Uncertainty principles compared for a three-term power-law potential in three dimensions

(a) A particle in three dimensions has H = −∇² + V with V = 2r² − 4r − 1/r (ħ²/2m = 1). E₀ is its lowest energy. Find which inequalities for the kinetic energy T bound E₀, and how well.
(b) E₀ is its lowest energy with angular momentum ℓ = 1. The rest is as in (a).
(c) E₀ is its lowest energy with angular momentum ℓ = 3. The rest is as in (a).

Bounds are rounded outwards (lower ones down, upper ones up). Gaps and percentages come from the rounded numbers as printed.

(a) The ground state has no node, so work among radial states. Here ∇²ψ = ψ″ + 2ψ′/r, with weight r².

The radial field r^q has divergence (q + 2)r^(q − 1), so Cauchy–Schwarz gives 4T⟨r^(2q)⟩ ≥ (q + 2)²⟨r^(q − 1)⟩². The power means ⟨r^k⟩^(1/k) grow with k.

Hardy, q = −1. T ≥ (1/4)⟨1/r²⟩, so H ≥ U = 2r² − 4r − 1/r + 1/(4r²), and
  r²(U + 14/5) = 2r⁴ − 4r³ + 14r²/5 − r + 1/4 = (r − 5/6)²[2(r − 1/6)² + 67/315] + (2/63)(r − 17/12)² ≥ 0
gives E₀ ≥ −14/5 = −2.8.

Coulomb, q = 0. With s = 1/⟨1/r⟩, T ≥ 1/s². But ⟨r⟩ ≥ s points the wrong way for −4r, so the minimum of 2s² − 4s − 1/s + 1/s², about −2.069, is not shown to be a bound.

Heisenberg, q = 1. With s = √⟨r²⟩, T ≥ 9/(4s²). But ⟨1/r⟩ ≥ 1/s points the wrong way for −1/r, so the minimum of 2s² − 4s − 1/s + 9/(4s²), about −1.262, is not shown to be a bound.

Sharing T. A share α holds off the attraction, as αT − ⟨1/r⟩ ≥ −1/(4α) by q = 0, and the rest uses q = 1, with s = √⟨r²⟩ and T ≥ 9/(4s²). The best share is near 0.43. For α = 1/2 the rest is at least F = 2s² − 4s + 9/(8s²), and
  s²(F + 29/25) = 2s⁴ − 4s³ + 29s²/25 + 9/8 = 2(s² − s − 7/20)² + (14/25)(s − 5/4)² + 1/200 ≥ 0
gives E₀ ≥ −1/2 − 29/25 = −83/50 = −1.66.

Upper bound. The mean energy of any trial state is at least E₀. The state ψ = e^(−a²r²/2) has ⟨rⁿ⁺²⟩/⟨rⁿ⟩ = (n + 3)/(2a²) and ⟨r⟩ = 2/(√π·a), and kinetic energy 3a²/2. So ⟨H⟩ = 3a²/2 + 3/a² − 8/(√π·a) − 2a/√π, which has a minimum near a = 0.970, and a = 19/20 gives E₀ ≤ 1083/800 + 1200/361 − 160/(19√π) − 19/(10√π) < −1.145.

So −1.660 ≤ E₀ ≤ −1.145, a gap of 37% of the kinetic energy (1.41). Numerically (uncertified) E₀ ≈ −1.1532. On the same scale the lower bounds −2.800 and −1.660 miss it by 117% and 36%, and the upper by 0.58%.

(b) Writing ψ = rYf(r), with Y a spherical harmonic, makes f a radial function in 5 dimensions, with ∇²f = f″ + 4f′/r and weight r⁴.

The radial field r^q has divergence (q + 4)r^(q − 1), so Cauchy–Schwarz gives 4T⟨r^(2q)⟩ ≥ (q + 4)²⟨r^(q − 1)⟩².

Hardy, q = −1. T ≥ (9/4)⟨1/r²⟩, so H ≥ U = 2r² − 4r − 1/r + 9/(4r²), and
  r²(U + 91/72) = 2r⁴ − 4r³ + 91r²/72 − r + 9/4 = (r − 4/3)²(2r² + 4r/3 + 91/72) + 1/324 ≥ 0
gives E₀ ≥ −91/72 > −1.27.

Coulomb, q = 0. With s = 1/⟨1/r⟩, T ≥ 4/s². But ⟨r⟩ ≥ s points the wrong way for −4r, so the minimum of 2s² − 4s − 1/s + 4/s², about −0.3892, is not shown to be a bound.

Heisenberg, q = 1. With s = √⟨r²⟩, T ≥ 25/(4s²). But ⟨1/r⟩ ≥ 1/s points the wrong way for −1/r, so the minimum of 2s² − 4s − 1/s + 25/(4s²), about 0.5327, is not shown to be a bound.

Sharing T. A share α holds off the attraction, as αT − ⟨1/r⟩ ≥ −1/(16α) by q = 0, and the rest uses q = 1, with s = √⟨r²⟩ and T ≥ 25/(4s²). The best share is near 0.16. For α = 1/6 the rest is at least F = 2s² − 4s + 125/(24s²), and
  s²(F − 3/4) = 2s⁴ − 4s³ − 3s²/4 + 125/24 = 2(s² − s − 1)² + (5/4)(s − 8/5)² + 1/120 ≥ 0
gives E₀ ≥ −3/8 + 3/4 = 3/8 > 0.37.

Upper bound. The state f = e^(−a²r²/2) has ⟨rⁿ⁺²⟩/⟨rⁿ⟩ = (n + 5)/(2a²) and ⟨r⟩ = 8/(3√π·a), and kinetic energy 5a²/2. So ⟨H⟩ = 5a²/2 + 5/a² − 32/(3√π·a) − 4a/(3√π), which has a minimum near a = 0.989, and a = 1 gives E₀ ≤ 5/2 + 5 − 32/(3√π) − 4/(3√π) = 15/2 − 12/√π < 0.73.

So 0.37 ≤ E₀ ≤ 0.73, a gap of 15% of the kinetic energy (2.44). Numerically (uncertified) E₀ ≈ 0.722. On the same scale the lower bounds −1.27 and 0.37 miss it by 82% and 14%, and the upper by 0.33%.

(c) Writing ψ = r³Yf(r), with Y a spherical harmonic, makes f a radial function in 9 dimensions, with ∇²f = f″ + 8f′/r and weight r⁸.

The radial field r^q has divergence (q + 8)r^(q − 1), so Cauchy–Schwarz gives 4T⟨r^(2q)⟩ ≥ (q + 8)²⟨r^(q − 1)⟩².

Hardy, q = −1. T ≥ (49/4)⟨1/r²⟩, so H ≥ U = 2r² − 4r − 1/r + 49/(4r²), and
  r²(U − 99/40) = 2r⁴ − 4r³ − 99r²/40 − r + 49/4 = 2(r² − r − 13/8)² + (81/40)(r − 50/27)² + 7/288 ≥ 0
gives E₀ ≥ 99/40 = 2.475.

Coulomb, q = 0. With s = 1/⟨1/r⟩, T ≥ 16/s². But ⟨r⟩ ≥ s points the wrong way for −4r, so the minimum of 2s² − 4s − 1/s + 16/s², about 3.497, is not shown to be a bound.

Heisenberg, q = 1. With s = √⟨r²⟩, T ≥ 81/(4s²). But ⟨1/r⟩ ≥ 1/s points the wrong way for −1/r, so the minimum of 2s² − 4s − 1/s + 81/(4s²), about 4.532, is not shown to be a bound.

Sharing T. A share α holds off the attraction, as αT − ⟨1/r⟩ ≥ −1/(64α) by q = 0, and the rest uses q = 1, with s = √⟨r²⟩ and T ≥ 81/(4s²). The best share is near 0.058. For α = 1/20 the rest is at least F = 2s² − 4s + 1539/(80s²), and
  s²(F − 19/4) = 2s⁴ − 4s³ − 19s²/4 + 1539/80 = 2(s² − s − 9/4)² + (9/4)(s − 2)² + 9/80 ≥ 0
gives E₀ ≥ −5/16 + 19/4 = 71/16 > 4.437.

Upper bound. The state f = e^(−a²r²/2) has ⟨rⁿ⁺²⟩/⟨rⁿ⟩ = (n + 9)/(2a²) and ⟨r⟩ = 128/(35√π·a), and kinetic energy 9a²/2. So ⟨H⟩ = 9a²/2 + 9/a² − 512/(35√π·a) − 32a/(35√π), which has a minimum near a = 1.03, and a = 26/25 gives E₀ ≤ 3042/625 + 5625/676 − 1280/(91√π) − 832/(875√π) < 4.716.

So 4.437 ≤ E₀ ≤ 4.716, a gap of 5.9% of the kinetic energy (4.76). Numerically (uncertified) E₀ ≈ 4.7071. On the same scale the lower bounds 2.475 and 4.437 miss it by 47% and 5.7%, and the upper by 0.19%.